Conditions for an energy difference from 2-RDM bounds: one C=N bond and one lone pair of the cation C=NC=C=[NH2+] with its H6–C1–N2–C3 dihedral at 80°

The cation C₃H₅N₂⁺ (SMILES C=NC=C=[NH2+], with its heavy atoms numbered from the left), turned about its C1–N2 bond so that the dihedral H6–C1–N2–C3 is 80° (from 1°). Bond lengths in Å: C1–N2 1.25. We keep 6 electrons in 5 localized RHF/6-31G orbitals, and freeze the other 30. Filled in the mean field: 1 = σ(C1–N2), 2 = p(N2), 3 = π(C1–N2). Empty: 4 = π*(C1–N2), 5 = σ*(C1–N2).

H = Σ h_pq E_pq + ½ Σ (pq|rs)(E_pq E_rs − δ_qr E_ps), where E_pq = a_p†a_q + b_p†b_q, and a and b annihilate up and down electrons. Our bounds are for this finite model, defined by these rounded integrals, with h_pq = h_qp, (pq|rs) = (qp|rs) = (rs|pq) and all others zero. Repulsion integrals under 8 were replaced by their mean field. All energies are in millihartree.
h11 = −4221, h22 = −3334, h33 = −3221, h44 = −2687, h55 = −2650, h12 = 65, h13 = −5, h14 = 26, h15 = 421, h23 = −4, h25 = −10, h34 = 374, h35 = −31, h45 = −1
(11|11) = 814, (11|22) = 577, (11|33) = 549, (11|44) = 536, (11|55) = 728, (22|22) = 654, (22|33) = 509, (22|44) = 429, (22|55) = 538, (33|33) = 524, (33|44) = 469, (33|55) = 522, (44|44) = 528, (44|55) = 547, (55|55) = 710
(12|12) = 65, (13|13) = 66, (14|14) = 27, (15|15) = 156, (23|23) = 31, (24|24) = 13, (25|25) = 30, (34|34) = 135, (35|35) = 29, (45|45) = 44
(11|13) = 22, (11|14) = −17, (11|15) = −70, (11|23) = −11, (11|34) = −34, (11|35) = 21, (11|45) = 8, (22|12) = −29, (22|13) = −10, (22|15) = −128, (22|23) = 9, (22|25) = 10, (22|34) = −120, (22|45) = 21, (33|13) = −14, (33|14) = 14, (33|15) = −65, (33|34) = −83, (33|35) = 10, (33|45) = 11, (44|13) = 11, (44|15) = 14, (44|34) = 27, (44|35) = 13, (55|13) = 20, (55|14) = −17, (55|15) = −39, (55|23) = −8, (55|34) = −11, (55|35) = 14
(12|23) = −16, (12|25) = −34, (13|15) = 20, (13|34) = 38, (13|45) = 40, (14|35) = 22, (14|45) = 8, (15|34) = 103, (15|35) = 12, (15|45) = −18, (23|24) = −17, (34|35) = 13

Let Δ be the energy of the lowest triplet with 6 electrons less that of the lowest singlet with 6, which is a spin gap within these orbitals. The difference of two lower bounds only estimates Δ. A rigorous window takes each lower bound against the other state's upper bound, so its width is the sum of the two gaps. Which conditions narrow it? The variational 2-RDM (two-electron reduced density matrix) lower bound, or bootstrap, is a semidefinite program. Its unknowns are the one- and two-body moments (expectation values), and it minimizes ⟨H⟩ under conditions that the true state meets. The moments that it finds, the minimizer, need not be those of any state. They can be taken real, and averaged over spin rotations. For an open shell, averaging over rotations makes the program smaller but the bound weaker. We start with the sum rules ⟨N⟩ = 6, ⟨E_pq N⟩ = 6⟨E_pq⟩ and ⟨S²⟩ = 0 for the singlet, or ⟨N⟩ = 6, ⟨E_pq N⟩ = 6⟨E_pq⟩ and ⟨S²⟩ = 2 for the triplet, and with ⟨O†O⟩ ≥ 0 for every O that removes two electrons (the P condition), adds two (Q) or moves one (G). At each step we try further conditions, going on to larger ones, up to a limit, if none gains much. We shortlist them by their results, and from that list keep for both states the cheapest that narrows the window at least nine tenths as much as the best. Where a cost differs between the states we give the larger.

For orbital 1, say, α1 = a1†a1, β1 = b1†b1, α1′ = 1 − α1, n1 = E11, m1 = 2 − n1, q1 = n1 − 1, S1 is its spin, and z1, s1 and d1 project on zero, single and double occupation. Numbers are computed in floating point unless they are called proved. Proved bounds are rounded outwards. Unproved energies and gains can be off by 1 in their last digit, as we round them so that they add up. Working uses the printed numbers, an expectation value given without working uses the unrounded moments, and a 0 may be a small number rounded.

The upper bounds come from trial states. Their main configurations are given as the number of electrons in each orbital, with their weights rounded down.
With 6 electrons, the lowest singlet eigenvector is at −13389.812, with 22200 96.1%, 22020 2.4%, 12111 0.64%, 22110 0.36%, 02202 0.23%.
With 6 electrons, the lowest triplet eigenvector is at −13227.947, with 21210 89.2%, 22110 4.4%, 21120 4.2%, 11211 0.65%, 21201 0.57%, 12210 0.30%.
They put Δ at 161.865.

Step 1. P, Q and G leave gaps of 1.230 and 4.752. So the difference of the two lower bounds has an error of −3.522, and the window on Δ has width 5.982.

We look at the singlet. We show a few of the moments, rounded, in units of 10⁻⁵. We mostly pick ones that differ a lot from the trial state's, or that a test below depends on.
moment | meaning | trial state | minimizer
m3 | holes in π(C1–N2) | 6070 | 6390
n4 | electrons in π*(C1–N2) | 6113 | 6494
z2 | p(N2) empty | 34 | 59
m3n4 | holes in π(C1–N2) times electrons in π*(C1–N2) | 11035 | 11843
S2·S4 | spin correlation of p(N2) and π*(C1–N2) | −12 | −52
E43² | a pair from π(C1–N2) to π*(C1–N2) | −30938 | −31811
E51² | a pair from σ(C1–N2) to σ*(C1–N2) | −9824 | −10780
Against the trial state, the minimizer changes the terms of H that move no electrons by +2.37. Among the others, it saves most on moving a pair from σ(C1–N2) to σ*(C1–N2) (−1.49), then a pair from π(C1–N2) to π*(C1–N2) (−1.18), then an electron from π(C1–N2) to π*(C1–N2) (−0.59).

To find the numbered tests, we scan thousands of simple inequalities at the minimizer, and pick a few that it breaks, favouring short ones with a large estimated gain.

(1) The spin of p(N2) can't pair fully with π(C1–N2) and π*(C1–N2) at once. They have spin j ≤ 1, and its product with a spin ½ is at least −(j + 1)/2. So S2·(S3 + S4) ≥ −s2.
⟨s2 + S2·S3 + S2·S4⟩ = 50 + (−14) + (−52) = −16, which is impossible. The trial state gives 7.3.

We look at the triplet. The unit is now 10⁻⁴.
moment | meaning | trial state | minimizer
d5 | σ*(C1–N2) doubly occupied | 27 | 57
s2 | p(N2) singly occupied | 9508 | 9425
S1·S4 | spin correlation of σ(C1–N2) and π*(C1–N2) | 14 | 40
S2·S5 | spin correlation of p(N2) and σ*(C1–N2) | 29 | 43
E51E43 | electrons from σ(C1–N2) to σ*(C1–N2) and from π(C1–N2) to π*(C1–N2) | −368 | −542
Against the trial state, the minimizer changes the terms of H that move no electrons by +3.90. Among the others, it saves most on moving two electrons from σ(C1–N2) and π(C1–N2) to π*(C1–N2) and σ*(C1–N2) (−4.12), then a pair from σ(C1–N2) to σ*(C1–N2) (−2.86).

(2) The spin of p(N2) can couple to σ*(C1–N2) only while that holds one electron, and S2·S5 is −¾ in a singlet and ¼ in a triplet. So S2·S5 ≤ ¼ s5.
⟨¼ s5 − S2·S5⟩ = ¼(124) − 43 = −12, which is impossible. The trial state gives 7.5.

Erdahl's T1 condition is ⟨O†O + OO†⟩ ≥ 0 for any sum O of products of three annihilators. The three-body terms cancel.
(3) This tests the spins and occupations of σ(C1–N2), π*(C1–N2) and σ*(C1–N2) with the T1 operators u = a1b4a5, v = b1a4a5 and w = a1a4b5, writing (u,v) for ⟨u†v + vu†⟩.
(u,u) = ⟨α1β4α5 + α1′β4′α5′⟩ = ⟨α1′ − α1′β4 − α1′α5 + β4α5⟩ = 97 − 62 − 79 + 45 = 1
(v,v) = ⟨β1α4α5 + β1′α4′α5′⟩ = ⟨β1′ − β1′α4 − β1′α5 + α4α5⟩ = 97 − 62 − 49 + 43 = 29
(w,w) = ⟨α1α4β5 + α1′α4′β5′⟩ = ⟨α1′ − α1′α4 − α1′β5 + α4β5⟩ = 97 − 35 − 49 + 45 = 58
(u,v) = ⟨−a1†b4†b1a4⟩ = 27
(u,w) = ⟨−a4†b5†b4a5⟩ = −1
(v,w) = ⟨−a1†b5†b1a5⟩ = −31
For O = 3u − 2v − w, (O,O) = 9(1) + 4(29) + 58 − 12(27) − 6(−1) + 4(−31) = −259, which is impossible. The trial state gives 76.

T2 is like T1, but for products of a creator followed by two annihilators. Braces limit O to some orbitals. Three sets in braces give the orbitals for each of O's three factors. Doublet or quartet limits O to that spin. We can ask that a few orbitals have a positive reduced density matrix, with only the electron numbers and spins that the other orbitals can complete. Its higher moments are new unknowns, shared with any other condition on those orbitals.
A condition's cost is its number of Lagrange multipliers: one for an equation or inequality, and r(r + 1)/2 for each spin block with r rows, which makes 1000 for P, Q and G. Its gain is the rise in the bound when we add it and solve again.
To search for good orbitals for a type of condition, we estimate the gains of many choices for one state, solve with up to three of the most promising, and list the best for that state. Other candidates may just take the orbitals of a numbered test. In all we solve with 17 conditions, and list 10.
condition | cost | singlet's gain | triplet's gain | error | width
T1 on {1}{4}{5} | 4 | 0.000 | 0.313 | −3.209 | 5.669
density matrix of {2,5} | 15 | 0.000 | 0.235 | −3.287 | 5.747
(2) for every choice of orbitals | 20 | 0.007 | 0.306 | −3.223 | 5.669
(1) for every choice of orbitals | 30 | 0.011 | 0.000 | −3.533 | 5.971
T2 on {1,4} | 39 | 0.000 | 0.000 | −3.522 | 5.982
quartet T2 on {1,3,5} | 45 | 0.073 | 0.000 | −3.595 | 5.909
quartet T2 on {1,4,5} | 45 | 0.061 | 0.164 | −3.419 | 5.757
density matrix of {2,3,4} | 91 | 0.045 | 0.093 | −3.474 | 5.844
density matrix of {1,4,5} | 91 | 0.291 | 1.344 | −2.469 | 4.347
T2 on {1,2,3,4}†{1}{4,5} | 172 | 0.140 | 0.601 | −3.061 | 5.241
We keep the density matrix of {1,4,5}, and the gaps become 0.939 and 3.408.

Step 2. The triplet has the larger gap.
moment | meaning | trial state | minimizer
q2 | excess electrons in p(N2) | 492 | 555
s2 | p(N2) singly occupied | 9508 | 9443
m1n5 | holes in σ(C1–N2) times electrons in σ*(C1–N2) | 175 | 226
q2n5 | excess electrons in p(N2) times electrons in σ*(C1–N2) | 11 | 62
E51E43 | electrons from σ(C1–N2) to σ*(C1–N2) and from π(C1–N2) to π*(C1–N2) | −368 | −523

The negative eigenvalues of the whole T1 matrix, over spin orbitals, add up to −197 in those units, with most weight on products of the orbitals 125 (19%), 144 (10%), 135 (8%) and 155 (8%). Those of T2 add up to −869, led by 3†15 (7%), 5†15 (6%), 1†15 (5%) and 2†15 (5%).

T2′ extends T2 by letting each of its two squares add its own single annihilators, on any of the same orbitals, to O.
(4) This tests the amplitude for moving an electron from σ(C1–N2) to p(N2) with the T2′ operators u = a2†a1a5, v = b2†a1b5 and w = α2′a5.
(u,u) = ⟨α1α2′α5 + α1′α2α5′⟩ = ⟨α5 + α1′α2 − α1′α5 − α2α5⟩ = 115 + 69 − 74 − 87 = 23
(v,v) = ⟨α1β2′β5 + α1′β2β5′⟩ = ⟨β5 + α1′β2 − α1′β5 − β2β5⟩ = 115 + 60 − 39 − 87 = 49
(w,w) = ⟨α2′α5 + α2′α5′⟩ = ⟨1 − α2⟩ = 10000 − 5278 = 4722
(u,v) = ⟨a2†b5†b2a5⟩ = −27
(u,w) = ⟨a2†a1 − a2†a1α5⟩ = −289 − (−2) = −287
(v,w) = 0
For O = 15u + 7v + w, (O,O) = 225(23) + 49(49) + 4722 + 210(−27) + 30(−287) + 14(0) = −1982, which is impossible. The trial state gives 2405. Mixing in 1982/4387 ≈ 45% of the trial state would repair it, so alone it can close at most that much of the gap.

(5) This tests the amplitude for moving two electrons from π*(C1–N2) to p(N2) and σ*(C1–N2) with the T1 operators u = a1b2a5, v = a1a2b5 and w = a1a4b4.
(u,u) = ⟨α1β2α5 + α1′β2′α5′⟩ = ⟨α1′ − α1′β2 − α1′α5 + β2α5⟩ = 92 − 60 − 74 + 59 = 17
(v,v) = ⟨α1α2β5 + α1′α2′β5′⟩ = ⟨α1′ − α1′α2 − α1′β5 + α2β5⟩ = 92 − 69 − 39 + 59 = 43
(w,w) = ⟨α1α4β4 + α1′α4′β4′⟩ = ⟨α1′ − α1′α4 − α1′β4 + α4β4⟩ = 92 − 43 − 53 + 403 = 399
(u,v) = ⟨−a2†b5†b2a5⟩ = 27
(u,w) = ⟨−a5†b2†b4a4⟩ = −42
(v,w) = ⟨a2†b5†b4a4⟩ = 42
For O = 6u − 4v + w, (O,O) = 36(17) + 16(43) + 399 − 48(27) + 12(−42) − 8(42) = −437, which is impossible. The trial state gives 388.

We solve with 21 conditions, and list 9.
condition | cost | singlet's gain | triplet's gain | error | width
(4) alone | 1 | 0.000 | 0.110 | −2.359 | 4.237
(5) with any coefficients | 6 | 0.000 | 0.094 | −2.375 | 4.253
T1 on {2,3,4} | 37 | 0.002 | 0.053 | −2.418 | 4.292
T2 on {1,2} | 39 | 0.000 | 0.000 | −2.469 | 4.347
T2 on {2,3}†{1,5}{1,2,5} | 157 | 0.005 | 0.497 | −1.977 | 3.845
T1 on {1,3,4,5} | 220 | 0.386 | 0.918 | −1.937 | 3.043
density matrices of {1,2,5}, {1,3,5} and {2,4,5} | 273 | 0.144 | 1.411 | −1.202 | 2.792
T2 on {1,2,5} | 423 | 0.000 | 0.363 | −2.106 | 3.984
T2′ on {2,3,5}†{5}{1,2,3,5} | 480 | 0.002 | 0.529 | −1.942 | 3.816
We keep the density matrices of {1,2,5}, {1,3,5} and {2,4,5}, and the gaps become 0.795 and 1.997.

Step 3. The triplet has the larger gap.
moment | meaning | trial state | minimizer
q2 | excess electrons in p(N2) | 492 | 552
s2 | p(N2) singly occupied | 9508 | 9446
q2n5 | excess electrons in p(N2) times electrons in σ*(C1–N2) | 11 | 46
E51² | a pair from σ(C1–N2) to σ*(C1–N2) | −940 | −969
E51E43 | electrons from σ(C1–N2) to σ*(C1–N2) and from π(C1–N2) to π*(C1–N2) | −368 | −478

We solve with 18 conditions, and list 8.
condition | cost | singlet's gain | triplet's gain | error | width
T1 on {2,3,4} | 37 | 0.001 | 0.047 | −1.156 | 2.744
T2′ on {1,2} | 81 | 0.000 | 0.000 | −1.202 | 2.792
T1 on {1,3,4,5} | 220 | 0.328 | 0.848 | −0.682 | 1.616
density matrices of {1,2,3}, {1,2,4}, {1,3,4} and {3,4,5} | 364 | 0.245 | 0.476 | −0.971 | 2.071
T2 on {3,4,5} | 423 | 0.013 | 0.014 | −1.201 | 2.765
quartet T2 on {1,2,3,4,5}†{1,4,5}{3,4,5} | 465 | 0.517 | 0.033 | −1.686 | 2.242
all of T1 | 875 | 0.499 | 1.252 | −0.449 | 1.041
T2 on {1,2,3,4,5}†{3,4,5}{3,4,5} | 1155 | 0.377 | 0.502 | −1.077 | 1.913
We keep all of T1, and the gaps become 0.296 and 0.745.

Step 4. The triplet has the larger gap.
moment | meaning | trial state | minimizer
q2 | excess electrons in p(N2) | 492 | 525
s2 | p(N2) singly occupied | 9508 | 9474
q2n5 | excess electrons in p(N2) times electrons in σ*(C1–N2) | 11 | 34
E51 | an electron from σ(C1–N2) to σ*(C1–N2) | −940 | −935
E41E53 | electrons from σ(C1–N2) to π*(C1–N2) and from π(C1–N2) to σ*(C1–N2) | 1 | −45

We solve with 10 conditions, and list 5.
condition | cost | singlet's gain | triplet's gain | error | width
quartet T2 on {1,2,3,4} | 300 | 0.002 | 0.000 | −0.451 | 1.039
density matrices of {1,2,3}, {1,2,4}, {1,3,4} and {2,3,4} | 364 | 0.027 | 0.070 | −0.406 | 0.944
density matrix of {1,3,4,5} | 475 | 0.281 | 0.573 | −0.157 | 0.187
T2 on {1,3,4,5}†{4,5}{1,2,3,4,5} | 2486 | 0.039 | 0.028 | −0.460 | 0.974
T2 on {1,2,3,4,5}†{1,4,5}{1,2,3,4,5} | 6600 | 0.227 | 0.315 | −0.361 | 0.499
We keep the density matrix of {1,3,4,5}, and the gaps become 0.015 and 0.172.

For comparison, P, Q and G would leave 0.357 and 1.131 with all of T1 at a cost of 875, or 0.002 and 0.152 with all of T2′ at a cost of 10455.

For the member of the multiplet with Sz = S, which S₊ annihilates, instead of the average over rotations, P, Q and G alone would cost 2795 and leave an energy gap of 0.040 for the triplet.

For the conditions that we kept, the Lagrange multipliers write H as a constant plus terms with nonnegative expectation values (a sum-of-squares certificate, too long to print). Rounding them and the trial states, checking in exact arithmetic and rounding the result outwards proves −13389.828 ≤ E(singlet) ≤ −13389.811 and −13228.120 ≤ E(triplet) ≤ −13227.946.
So 161.691 ≤ Δ ≤ 161.882.